From density inequalities to an energy bound: Ti¹⁸⁺

Ti¹⁸⁺ (beryllium-like titanium) has 4 electrons and a fixed nucleus, with H = Σᵢ(−½∇ᵢ² − 22/rᵢ) + W (continuum, nonrelativistic, atomic units), where W sums 1/rᵢⱼ over 6 pairs. A state with density ρ has kinetic energy T ≥ K∫ρ^(5/3) with K = 2.235 (Lieb–Thirring, with Frank, Hundertmark, Jex and Nam's constant), and ⟨W⟩ ≥ D(ρ) − C∫ρ^(4/3) with C = 1.68 (Lieb–Oxford), where D is the Hartree energy. Use them to bound Ti¹⁸⁺'s lowest energy E.

Bounds are rounded outwards (lower ones down, upper ones up). Gaps and percentages come from the printed numbers.

The Hartree–Fock determinant 1s² 2s² ¹S gives E ≤ −571.2. It has T = 571.2 against K∫ρ^(5/3) = 395.4, and a repulsion 17.4 below its Hartree energy against the allowance C∫ρ^(4/3) = 34.7 (ρ spherically averaged). So Lieb–Thirring gives away 175.8, or 31% of T, and Lieb–Oxford 17.3.

Without W, Lieb–Thirring gives E ≥ −1.471 × 22² × 4^(1/3) ≥ −1131, where the exact shells give −22²(2/2 + 2/8) ≥ −605.0. To keep W, use D(ρ) ≥ ∫Vρ − D(σ), which drops D(ρ − σ) ≥ 0. Here σ is a sum of Gaussians of charges q and radii a, with the potential V = Σq erf(r/a)/r. Then E ≥ 4μ − D(σ) + ∫min[Kρ^(5/3) − Cρ^(4/3) − (22/r − V + μ)ρ], minimized over ρ at each point. With (q, a) = (0.03, 0.0027), (0.22, 0.012), (0.87, 0.038), (2.87, 0.1) and μ = −75, E ≥ −1101. That is still 496 below the bare shells.

Instead, apply Lieb–Thirring only to a share ε of T, just to tame the concave term, and keep the rest exact. As f(ρ) = εKρ^(5/3) − Cρ^(4/3) ≥ −C²ρ/(4εK), that costs about εT + 4C²/(4εK) = 571.2ε + 1.26/ε, which suggests ε ≈ 0.047. The full bound is best at ε = 0.046, which leaves 4 electrons in h = −0.477∇² − 22/r + V − C²/(0.184K), a shift of about 6.86. Then (q, a) = (1.58, 0.044), (2.37, 0.22) gives D(σ) ≤ 51.66 (the unrounded sum of self-energies near 22.6, 10.2 and a cross term near 18.8) and, per electron, the lower bounds 1s² −223.71, 2s² −54.58, so E ≥ −556.58 − 51.66 ≥ −608.3.

A better line under f is a tangent to its convex envelope g, taken at the local value of σ: f(ρ) ≥ g(σ) + g′(σ)(ρ − σ). For ε = 0.059, g = f above ρ = (C/(2εK))³ = 258, where the determinant has about 1.4 electrons. Now h = −0.4705∇² − 22/r + V + g′(σ), with (q, a) = (0.21, 0.022), (1.47, 0.051), (2.3, 0.23). The tables give its terms at a few radii (adding V's parts as rounded), and then its filled levels beside the unscreened ones.

r | σ | V | g′(σ)
0.05 | 814 | 4.2 + 24.5 + 11.1 = 39.8 | −1.75
0.1 | 70.7 | 2.1 + 14.6 + 10.6 = 27.3 | −5.35
0.2 | 15.9 | 1.0 + 7.3 + 9.0 = 17.3 | −5.35
0.5 | 0.301 | 0.42 + 2.94 + 4.59 = 7.95 | −5.35

subshell | electrons | −22²/(1.882n²) | determinant's orbital energy | level ≥
1s | 2 | −257 | −220 | −220.34
2s | 2 | −64.3 | −48.9 | −53.28

With D(σ) ≤ 51.71 (the unrounded sum of self-energies near 0.800, 16.9, 9.18 and cross terms near 6.27, 2.36, 16.2) and ∫[σg′(σ) − g(σ)] ≤ 6.38, E ≥ −547.24 − 51.71 − 6.38 ≥ −605.4. Other shares, with σ refitted, give:

ε | constant shift: E ≥ | tangent: E ≥ | gain
0.01 | −686.0 | −685.9 | 0.1
0.03 | −613.3 | −613.1 | 0.2
0.1 | −628.3 | −609.3 | 19.0
0.2 | −698.9 | −628.8 | 70.1

Evaluating each step in the determinant splits the gap (uncertified):

step | constant, ε = 0.046 | tangent, ε = 0.059
Lieb–Oxford | 17.30 | 17.30
Lieb–Thirring on εT | 8.09 | 10.37
replacing f by a line | 10.94 | 5.90
D(ρ − σ) | 0.09 | 0.02
the rest (orbital relaxation, mesh and rounding) | 0.68 | 0.61

The pointwise, constant and tangent bounds miss the determinant by 93%, 6.5% and 6.0% of its energy. In the last, Lieb–Oxford causes 51% of the gap. With only 4 electrons, −605.4 is 0.4 below the bound with no repulsion at all. Onsager's smearing, which needs no share of T, gives the best bound, E ≥ −583.2. The pointwise, constant and tangent bounds took 0.3, 0.3 and 1 seconds, but the constant one started from the σ of Onsager's bound, which took 0.5.